Be₂⁷⁺ at a bond length of 3, lowest δg state: finding a lower bound with a short, complete proof

An electron moves around two fixed nuclei on the z axis: A, of charge 4, at z = −1.5, and B, of charge 4, at z = 1.5. Its distances are a from A and b from B. E is the lowest level with angular momentum 2 about the z axis. In atomic units, without the constant Coulomb energy between A and B,
  H = −∇²/2 + V, with V = −4/a − 4/b.
A large variational calculation gives a computed E, which guides the searches but is not used in the proofs. The task is to prove a lower bound without a basis set, and to find an upper bound.

Use the prolate spheroidal coordinates λ = (a + b)/3 and μ = (a − b)/3, and let p = λ² − μ², so that λ ≥ 1, −1 ≤ μ ≤ 1 and V = −16λ/(3p). The lowest state is unique and has no nodes beyond those that its symmetry forces, so it is χ times a function of λ and μ that is even in μ, where χ = (x + iy)². As ∇²χ = 0, ∇²(χf) = χΔf, where Δf = ∇²f + 2∇χ·∇f/χ. Then
  |∇λ|² = 4(λ² − 1)/(9p), |∇μ|² = 4(1 − μ²)/(9p), ∇λ·∇μ = 0, Δλ = 8λ/(3p), Δμ = −8μ/(3p).

The local energy of φ = χ exp(−S) is
  W = Hφ/φ = V + ΔS/2 − |∇S|²/2.
For any state ψ of this form, integration by parts gives ⟨ψ|H − W|ψ⟩ = ∫|∇ψ − ψ∇φ/φ|²/2 ≥ 0, so E ≥ inf W (Barta's inequality). Here S must be finite inside the region. It may have cusps, but no kink across a surface, which would add a delta function to W. To be checked by hand, the proof must be short, so allow at most 15 terms in the numerator of W minus a constant, as one fraction in λ and μ. Limits are for ε → 0⁺. Proved bounds are rounded outwards, the window comes from the printed bounds, and its percentage is rounded up.

A beam search adds simple terms to S one at a time, within that limit, with constants sized from the variational calculation. At each step it keeps up to three forms of S, judged by their gap to the computed E and the length of the numerator, and in all it tries about 70. The steps below retrace the winning form, and show in hindsight that all but the last fall short of the final bound. Each new term is compared with others that are picked afterwards, from those that do clearly worse, or from the best few of those that are too long for the search.

Start with S = αλ, for which
  W = −2α²(λ² − 1)/(9p) + 4(α − 4)λ/(3p).
A search over simple configurations finds a few that bound inf W from above.
  At λ = 1, μ = 1 − ε (at B), εW tends to C₁ = 2α/3 − 8/3, which must not be negative.
  At λ = 2, μ = 1 (on the axis, 1.5 from B), W is W₁ = −2α²/9 + 8α/9 − 32/9.
So inf W ≤ W₁ + C₁ = −2α²/9 + 14α/9 − 56/9 = −7/2 − (2α − 7)²/18. Whatever the coefficients, that is at most −3.5.

Some candidates for a term βf, with all the coefficients optimized (computed):
  f | terms in the numerator | best β | inf W
  ln(2 + λ² − μ²) | 16 | 3.4 | −2.46
  μ⁴ | 7 | −0.75 | −2.39
  1/λ | 8 | no gain (meaning under about 1% of what is left to gain)
  1/(3 + μ) + 1/(3 − μ) | 16 | −11 | −2.23
  μ² | 5 | −0.82 | −2.22
  ln(0.3 + μ²) | 10 | −0.69 | −2.45
The winning form has f = μ², for which Δf = 8(1 − 7μ²)/(9p), so that S = αλ + βμ² and
  W = 4β(1 − μ²)/(9p) − 2α²(λ² − 1)/(9p) + 4(α − 4)λ/(3p) − 8βμ²/(3p) − 8β²μ²(1 − μ²)/(9p).
A search over simple configurations finds a few that bound inf W from above.
  At λ = 1.5, μ = 0.5 (1.5 from B), W is W₁ = −5α²/36 − β²/12 + α − β/6 − 4.
  At λ = 2, μ = 0 (in the midplane), W is W₂ = −α²/6 + 2α/3 + β/9 − 8/3.
So inf W ≤ W₁/2 + W₂/2 = −11α²/72 − β²/24 + 5α/6 − β/36 − 10/3 = −5209/2376 − (11α − 30)²/792 − (3β + 1)²/216. Whatever the coefficients, that is at most −2.1923.

Some candidates for a term γf, with all the coefficients optimized (computed):
  f | terms in the numerator | best γ | inf W
  ln(λ) | 7 | −0.36 | −2.197
  ln(0.3 + μ²) | 11 | −0.034 | −2.210
  1/λ | 9 | 0.23 | −2.202
  ln(5 + λ² − μ²) | 19 | 1.3 | −2.205
  μ⁴/λ² | 14 | 0.072 | −2.213
Another candidate within the limit, λ/(1 + λ), does better at this step. But the winning form has f = ln(λ), for which Δf = 4(1/λ² + 5)/(9p), so that S = αλ + βμ² + γ ln(λ) and
  W = −2γ(λ² − 1)/(9λ²p) + 4β(1 − μ²)/(9p) + 4γ/(3p) + 4(α − 4)λ/(3p) − 8βμ²/(3p) − 8β²μ²(1 − μ²)/(9p) − 2(γ/λ + α)²(λ² − 1)/(9p).
A search over simple configurations finds a few that bound inf W from above.
  At λ = 1.5, μ = 0.5 (1.5 from B), W is W₁ = −5α²/36 − 5αγ/27 − β²/12 − 5γ²/81 + α − β/6 + 49γ/81 − 4.
  At λ = 2, μ = 0.5 (2.3 from B), W is W₂ = −8α²/45 − 8αγ/45 − 2β²/45 − 2γ²/45 + 32α/45 − 4β/45 + 14γ/45 − 128/45.
  At λ = 1, μ = 0 (between A and B, in the midplane), W is W₃ = 4α/3 + 4β/9 + 4γ/3 − 16/3.
So inf W ≤ 2W₁/5 + 11W₂/20 + W₃/20 = −23α²/150 − 116αγ/675 − 13β²/225 − 199γ²/4050 + 193α/225 − 7β/75 + 1943γ/4050 − 772/225, which is concave. Whatever the coefficients, that is at most −2.1935.

Some candidates for a term δf, with all the coefficients optimized (computed):
  f | terms in the numerator | best δ | inf W
  μ⁴ | 9 | 0.067 | −2.1890
  ln(3 − μ²) | 17 | −0.80 | −2.1909
  λμ² | 12 | no gain
  ln(2 + μ) + ln(2 − μ) | 17 | −1.6 | −2.1904
  1/λ | 9 | −0.20 | −2.1933
The winning form has f = μ⁴, for which Δf = 16(μ² − 3μ⁴)/(3p), so that S = αλ + βμ² + γ ln(λ) + δμ⁴.
The optimum has α ≈ 3.00, β ≈ −0.816, γ ≈ −0.368 and δ ≈ 0.0665. To leave room to round the coefficients, aim for E ≥ −2.19.

Round the coefficients to fractions one at a time, optimizing the rest again. Repeat with larger denominators, and keep the shortest proof found. With S = 3.005λ − 0.815μ² − 0.37 ln(λ) + 0.065μ⁴,
  p(V + 2.19) = 219λ²/100 − 16λ/3 − 219μ²/100
  pΔS/2 = −37/(450λ²) − 37/90 + 601λ/150 − 163/450 + 1219μ²/450 − 13μ⁴/25
  p|∇S|²/2 = 2(601/200 − 37/(100λ))²(λ² − 1)/9 + 2(1 − μ²)(0.26μ³ − 1.63μ)²/9
The variables separate, as p(W + 2.19) = F + G with
  F = −259/(5000λ²) − 22237/(45000λ) + 11269/7200 − 37463λ/45000 + 32999λ²/180000
  G = −163/450 + 467μ²/900 − 13μ⁴/25 − 2(1 − μ²)(0.26μ³ − 1.63μ)²/9
Numerically, F is lowest near λ = 1.00, at 0.3700, and G near μ = 0.42, at −0.3679. As p > 0, it is enough to prove F ≥ 0.369 and G ≥ −0.369.
Clearing the denominators of F,
  N = 180000λ²(F − 0.369) = −9324 − 88948λ + 215305λ² − 149852λ³ + 32999λ⁴
Put λ = 1 + v, with v ≥ 0. Then
  N = 180 + 24102v − 36257v² − 17856v³ + 32999v⁴
Rounding each coefficient down gives N ≥ 20Q, where
  Q = 9 + 1205v − 1815v² − 895v³ + 1645v⁴
    Its terms come closest to cancelling near v = 0.82, so try simple squares, including some that are small there, and choose among them by linear programming:
    = v(240 + 263v)(4 − 5v)²/4 + 234v(1 − v)² + 9 + 11v + v² + v³ + 5v⁴/4
Clearing the denominators of G,
  M = 45000(0.369 + G) = 305 − 3219μ² + 11645μ⁴ − 9152μ⁶ + 676μ⁸
Using the symmetry, take 0 ≤ μ ≤ 1. Then rounding each coefficient down gives M ≥ R, where
  R = 305 − 3220μ² + 11600μ⁴ − 9160μ⁶ + 676μ⁸ = 200(1 − 5μ²)²(1 − μ²) + 100(1 − 6μ² + 5μ⁴)² + 1824μ⁶(1 − μ²) + 5 + 180μ² + 16μ⁶
In the final forms, every term is a product of squares and of factors that are nonnegative in the allowed ranges, so W ≥ −2.19 everywhere, and E ≥ −2.19.

For an upper bound, try ψ = χP exp(−S), with S = αλ and P a polynomial. With the parameters optimized (computed), a constant polynomial gives −2.16395.
For one more term in it, seven candidates are tried. The best, and a few of those that do clearly worse, would give:
  λμ²: −2.18183
  μ²: −2.18319
  μ⁴: −2.17865
Keep μ².
The other six are tried for the next term, and are listed in the same way:
  λ³: −2.18348
  λ: −2.18320
  λ²μ²: −2.18320
Keep λ³.

Take S = 11λ/4 and P = 139 + 129μ² − λ³. By the variational principle E ≤ ⟨WP² + |∇P|²/2⟩/⟨P²⟩, where ⟨X⟩ is the mean of X with weight |χ|² exp(−2S). Here
  W = V + ΔS/2 − |∇S|²/2 = (121 − 120λ − 121λ²)/(72p)
  P² = 19321 + 35862μ² − 278λ³ + 16641μ⁴ − 258λ³μ² + λ⁶
  |∇P|²/2 = 2(7396(μ² − μ⁴) − λ⁴ + λ⁶)/p
The volume element times |χ|² is proportional to (1 − μ²)²(λ² − 1)²(λ² − μ²), with μ from 0 to 1 and λ from 1 to ∞. Every integrand is then a polynomial times exp(−kλ), and the integrals Aₙ of λⁿ exp(−kλ) obey Aₙ = A₀ + nAₙ₋₁/k.
With the exact means, ⟨P²⟩ ≈ 22691.99 and ⟨WP² + |∇P|²/2⟩ ≈ −49545.26, which proves E ≤ −2.18338.

Together, −2.19 ≤ E ≤ −2.18338, a window of 0.00662. The continuum for this symmetry starts at 0, so the state is bound, and the window is at most 0.31% of its binding energy.